A bulk donor with Rashba coupling, in an in-plane Zeeman field

In effective atomic units, H = ½p² + (σ_xp_y − σ_yp_x) − 0.2σ_x − 1/r, with Pauli matrices σ. Enclose E, the lowest level with odd parity under x → −x combined with σ_x and odd parity in z, in the 3D continuum.

Bounds are rounded outwards (lower ones down, upper ones up). Gaps and percentages come from the printed numbers.

Without the attraction, H₀ has the lowest band ½p² − √((p_y − 0.2)² + p_x²). At its minimum the spin lies along the field, and the energy is E₀ = −1²/2 − 0.2 = −0.7. Below, a label (m, spin) stands for its normalized projection on the mirror sector.

Absorbing the coupling into a matrix gauge field costs at most (1 + 1)/2, so the diamagnetic inequality in z > 0 gives E ≥ −0.125 − 1 − 0.2 = −1.325. Giving 0.165p² to the attraction puts its lowest level in this sector, n = 2, at −0.125/0.33. Then the band of H₀ − 0.165p² starts at −1²/1.34 − 0.2 = −317/335. Together, E ≥ −1.3251. From above, the trial function r e^(−λr) with nℓ, m, spin = 2p, 0, ↑ has ⟨H⟩ = 0.5λ² − 0.5λ + 0.2, and λ = 0.5 gives E ≤ 0.075.

To prove E ≥ ε, show that H − ε has no negative eigenvalue. For a share t of the kinetic energy, write H − ε = [t(p² + λ²)/2 − 1/r] + W. The bracket is diagonal in the Sturmians, which are Coulomb functions with the common exponent λ and ⟨1/r⟩ = 1. Its entries are tλn − 1, with n = radial nodes + ℓ + 1, so only the first few are negative. If W ≥ 0, then W ≥ WP(PWP)⁻¹PW for any projector P (Aronszajn), and with P on a few Sturmians that leaves a finite matrix. For one function φ, with w = ⟨s, Wφ⟩ on each Sturmian s, the determinant changes sign, so that one negative eigenvalue is lifted, if ⟨φ, Wφ⟩ + Σw²/(tλn − 1) < 0. Sturmians left out of a table have w = 0.

Take t = 0.28, λ = 1.3 and ε = −1.17. Then the band of H₀ − 0.14p² starts at −1²/1.44 − 0.2 = −161/180. That is at least ε + tλ²/2 = −0.9334, so W ≥ 0. For the single Sturmian φ with nℓ, m, spin = 2p, 0, ↑,
  Wφ = [1.872/r + 0.325 + (σ_xp_y − σ_yp_x) − 0.2σ_x]φ.
The table has each operator's element between s and φ at λ = 1. By scaling, w is their sum with the weights 0.325/1.3 = 0.25, 1 and −0.2/1.3 ≈ −0.15385, plus 1.872 for s = φ.
s (nℓ, m, spin) | overlap | σ_xp_y − σ_yp_x | σ_x | w | tλn − 1 | w²/(tλn − 1)
2p, 0, ↑ | 2 | 0 | −2 | 2.6797 | −0.272 | −26.400
3p, 0, ↑ | −1 | 0 | 1 | −0.40385 | 0.092 | 1.7728
3d, 1, ↓ | 0 | −√2 | 0 | −1.4142 | 0.092 | 21.739
The last column and ⟨φ, Wφ⟩ = 2.6797 add up to −0.21 < 0. That lifts the bracket's only negative entry, so E ≥ −1.17.

Now P takes all Sturmians with n ≤ N. The upper bound is Rayleigh–Ritz's in the same shells, with its own λ, and both are checked in interval arithmetic.
N | functions | λ | t | lower | upper | gap/binding | seconds, given λ
2 | 1 | 1.4 | 0.26 | −1.17 | 0.08 | 12 | 0.009
3 | 4 | 1.3 | 0.22 | −1.03 | −0.43 | 5.8 | 0.01
4 | 10 | 1.3 | 0.18 | −0.97 | −0.62 | 3.4 | 0.01
6 | 35 | 1.3 | 0.13 | −0.885 | −0.743 | 1.4 | 0.01
8 | 84 | 1.3 | 0.104 | −0.849 | −0.783 | 0.64 | 0.03
11 | 220 | 1 | 0.11 | −0.817 | −0.7994 | 0.17 | 0.08
15 | 560 | 1.2 | 0.082 | −0.8045 | −0.8031 | 0.014 | 0.5
The binding energy obeys 0.1031 ≤ E₀ − E ≤ 0.1045, and relative gaps use its lower end. The earlier lower bounds fall short of the best upper one by 506% (diamagnetic inequality), 506% (shared kinetic energy) and 356% (one-function projection).

Perturbation theory from −1/8 adds 0.2 at first order, and −1 (ℓ = 2) at second order. Its total, −0.925, is below the best lower bound by 117% of the binding energy.

Keeping only the lowest angular momenta, at N = 11 and the same λ, with t searched afresh:
max ℓ | its weight in ψ at N = 15 (uncertified) | lower | upper
1 | 0.0097 | −1.17 | 0.08
2 | 0.0971 | −1.04 | −0.45
3 | 0.1881 | −0.97 | −0.63
4 | 0.2096 | −0.93 | −0.710
5 | 0.1785 | −0.888 | −0.752

The best Ritz function's moments (uncertified), with the first trial's in brackets, are ⟨1/r⟩ ≈ 0.211 (0.250), ⟨r⟩ ≈ 5.61 (5.00), ⟨σ_xp_y − σ_yp_x⟩ ≈ −1.04 (0) and ⟨σ_x⟩ ≈ 0.879 (−1.00).

Other levels, bounded the same way:
sector | level | lower | upper | level − E ≥ | ≤
even mirror parity, even in z | 1 | −1.36855 | −1.36850 | −0.56545 | −0.56400
odd mirror parity, even in z | 1 | −1.13779 | −1.13778 | −0.33469 | −0.33328
even mirror parity, odd in z | 1 | −0.86215 | −0.86180 | −0.05905 | −0.05730

Varying the Zeeman field:
Zeeman field | E₀ | binding at least | at most
0 | −0.5 | 0.19453 | 0.19466
0.1 | −0.6 | 0.1203 | 0.1224
0.2 | −0.7 | 0.1031 | 0.1045